Ground state of 13 particles with the Riesz repulsion 1/r² in a 3D quartic trap

13 identical classical particles move in 3 dimensions, each with the energy U = ρ⁴/4 at distance ρ from the centre. Each of the 78 pairs adds v = 1/r², with r the straight-line distance. Enclose the lowest energy E₀ over all configurations.

Bounds are rounded outwards (lower ones down, upper ones up). Gaps come from the printed bounds.

The tangent in r² at r = 1.96 gives v ≥ 0.52061 − 0.067761r² (rounded outwards). As Σ_pairs r² ≤ 13 Σρ², each particle is left with U − 0.880893ρ² ≥ −0.77598, and E₀ ≥ 30.51.

The best of 600 numerical descents (point group C2v), with its particles grouped by ρ, and with distances and energies from the unrounded positions:
particles | ρ | nearest r | ΣU | Σv within
13 | 1.38 to 1.41 | 1.24 to 1.39 | 12.285 | 24.569
The total, verified and rounded up, gives E₀ ≤ 36.86.

Let K(x, x′) = Σ_m K_m(ρ, ρ′) P_m(cos γ), with Legendre polynomials of the angle γ at the centre. If each K_m is a positive semidefinite form in a few functions of ρ, then Σ_ij K, with i = j included, is a sum of squares. Subtracting it and sharing the one-body terms among the pairs gives E₀ ≥ 78 min [v − 2K(x, x′) + W(x) + W(x′)] with W = [U − K(x, x)]/12. With functions adapted to the trial configuration above, a semidefinite program picks K at sampled positions, and the minimum is then bounded rigorously on small cells, and far out by the growth of U. Its dual, the relaxed optimum, is a pair distribution that no configuration need have. The table gives its (uncertified) particle count and mean ρ. Gaps are relative to 13a|v′(a)| = 15.6, with a = 1.29 the median nearest distance.
functions for m = 0, 1, … | relaxed optimum | lower bound | gap | seconds
2 1 1 | 13 at 1.35 | 33.60 | 21% | 6.3
3 2 1 1 1 | 13 at 1.37 | 36.52 | 2.2% | 7.6
4 2 2 2 1 1 | 13 at 1.4 | 36.69 | 1.1% | 7.1
5 3 3 2 2 1 1 1 | 13 at 1.39 | 36.69 | 1.1% | 8.9
6 4 3 3 3 2 2 1 1 1 1 | 13 at 1.39 | 36.71 | 0.96% | 10

A harmonic costs nothing on a thin shell where its own sum vanishes. On the trial's largest row, the unrounded angles give Σ_ij P_m(cos γ) = 0.0004, 0.02, 0.22, 0.09, 3.15, 44.32, 20.24, 5.42, 0.77, 11.13 for m = 1 to 10. Of the best kernel's gap of 0.15 (with shares from unrounded values), 53% is the trial's Σ_ij K, led by m = 5 (24%), m = 3 (16%) and m = 8 (5%). Passing from sampled positions to whole cells loses 2%, and the rest is pairs above the minimum.

In all, 36.71 ≤ E₀ ≤ 36.86, a gap of 0.96% against the tangent's 41%.